Quantum free energy of scalar vibrations on the dual martini lattice at T = 1/4

The infinite dual martini lattice has sites A and B in each cell (r₁,r₂). The bonds are A–A(1,0), A–A(0,1), A–A(1,−1), A–B, A–B(−1,0), A–B(0,−1) and their translates, where a bare letter means cell 0. Each site has one displacement u, with mass 2 on A and 1 on B and a pinning energy (1/2)u². Bonds have energy ½κ(u − u′)², with κ = 1 on every bond. With ħ and Boltzmann's constant 1, bound W, the excess of the quantum over the classical free energy per mode.

Bounds are rounded outwards (lower ones down, upper ones up), and the gaps between them come from the printed numbers.

W is the mean of g = T ln(sinh y/y), y = 2√x, over the eigenvalues x = ω² of D, the matrix of force constants with each row divided by the mass of its site. As a sum of T ln(1 + x/ν²) over Matsubara frequencies ν, g(x) has derivatives of alternating sign. The absolute entries of D map the site weights (3, 2) to (27, 17), at most 9 times as much, so x ≤ 9, and pinning gives x ≥ 1/2.

Site A has six springs to mass 2 and three springs to mass 1, so Dᵢᵢ = 5 and (D²)ᵢᵢ = 5² + 6×1/4 + 3×1/2 = 28.
Site B has three springs to mass 2, so Dᵢᵢ = 4 and (D²)ᵢᵢ = 4² + 3×1/2 = 35/2.

For k = 0, 1, …, the moments mₖ = ⟨xᵏ⟩ begin 1, 9/2, 91/4, 123, 11089/16, 8019/2, 377599/16, 4497231/32. The means of (9 − x)xᵏ begin 9/2, 71/4, 327/4, 6623/16, 35649/16, 199769/16. Those of (x − 1/2)xᵏ begin 4, 41/2, 893/8, 10105/16, 117215/32, 345523/16, and with both factors 31/2, 583/8, 5969/16, 64675/32.

A Gauss, Radau or Lobatto rule replaces the spectrum by a few weighted nodes with the same moments up to order K, fixing none, one or both ends of x's range as nodes. The others are the roots of a polynomial that is orthogonal under the weight which vanishes at those ends. The rule integrates a Hermite interpolant of g, whose remainder has one sign, so rules with a node at 1/2 give lower bounds and the others upper bounds.
K = 1: Lobatto gives (9/17) g(1/2) + (8/17) g(9) ≈ 0.0415 + 0.4135, so W ≥ 0.455.
   Gauss gives g(9/2), so W ≤ 0.527.
K = 2: Radau gives (5/37) g(1/2) + (32/37) g(41/8) ≈ 0.0106 + 0.5025, so W ≥ 0.5131.
   Radau gives (81/91) g(71/18) + (10/91) g(9) ≈ 0.4227 + 0.0966, so W ≤ 0.5193.
K = 3: Lobatto gives (845/8857) g(1/2) + 0.8582 g(583/124) + (420/9061) g(9) ≈ 0.0075 + 0.4669 + 0.0407, so W ≥ 0.5151.
   Gauss, from the roots of 8x² − 66x + 115, gives (5/13) g(5/2) + (8/13) g(23/4) ≈ 0.12654 + 0.38998, so W ≤ 0.5166.
K = 4: Radau, from the roots of 560x² − 5076x + 10387, gives (95/2663) g(1/2) + 0.44259 g(3.1207) + 0.5217 g(5.944) ≈ 0.00280 + 0.17448 + 0.33891, so W ≥ 0.51619.
   Radau, from the roots of 3380x² − 26346x + 42517, gives 0.325142 g(2.28171) + 0.664060 g(5.51296) + 0.010798 g(9) ≈ 0.099163 + 0.407735 + 0.009489, so W ≤ 0.51639.
K = 5: Lobatto, from the roots of 20126x² − 176641x + 346094, gives 0.030148 g(1/2) + 0.40853 g(2.9526) + 0.558338 g(5.82417) + 0.002983 g(9) ≈ 0.002363 + 0.154011 + 0.357238 + 0.002621, so W ≥ 0.516233.
   Gauss, from the roots of 2280x³ − 25540x² + 83424x − 74813, gives 0.1212437 g(1.475498) + 0.41934618 g(3.675014) + 0.45941016 g(6.051242) ≈ 0.0254860 + 0.1883415 + 0.3024498, so W ≤ 0.516278.
K = 6: Radau, from the roots of 104536x³ − 1282460x² + 4835344x − 5497743, gives 0.01675 g(1/2) + 0.190387 g(2.13843) + 0.363028 g(4.03577) + 0.429839 g(6.0939) ≈ 0.001313 + 0.054996 + 0.175490 + 0.284465, so W ≥ 0.516264.
   Radau, from the roots of 2155064x³ − 23467676x² + 73608232x − 62250091, gives 0.103031 g(1.36590) + 0.413622 g(3.52595) + 0.4827173 g(5.997702) + 0.0006295 g(9) ≈ 0.0202421 + 0.1797794 + 0.3156975 + 0.0005532, so W ≤ 0.516273.

Gaps are relative to the last row's midpoint, W ≈ 0.516.
K | W ≥ | W ≤ | gap/W
6 | 0.5162642 | 0.5162721 | 0.0015%
7 | 0.5162665 | 0.5162688 | 0.00045%
8 | 0.51626792 | 0.51626840 | 9.3×10⁻⁵%
These rules and 20 exact moments took 0.04 s. The Wigner–Kirkwood series begins 3/4 − 91/180 + 656/945 − 11089/9450 ≈ −0.2348, with growing terms from the second on. At K = 8, knowing only x ≤ 18 gives W ≤ 0.51626855, and having no ceiling W ≤ 0.51626872, which multiply the gap by 1.3 and 1.7. A floor of 0 in place of 1/2 gives W ≥ 0.51626775, which multiplies it by 1.4.

Doubling the mass of every A changes the moments to 1, 13/4, 193/16, 383/8, 50509/256, …, and K = 8 then gives 0.39905527 ≤ W′ ≤ 0.39905546. The reduced isotopic partition-function ratio r per A has ln r = 2(W − W′)/T, so 0.9376996 ≤ ln r ≤ 0.9377051, where Bigeleisen and Mayer's first-order formula gives 1.67.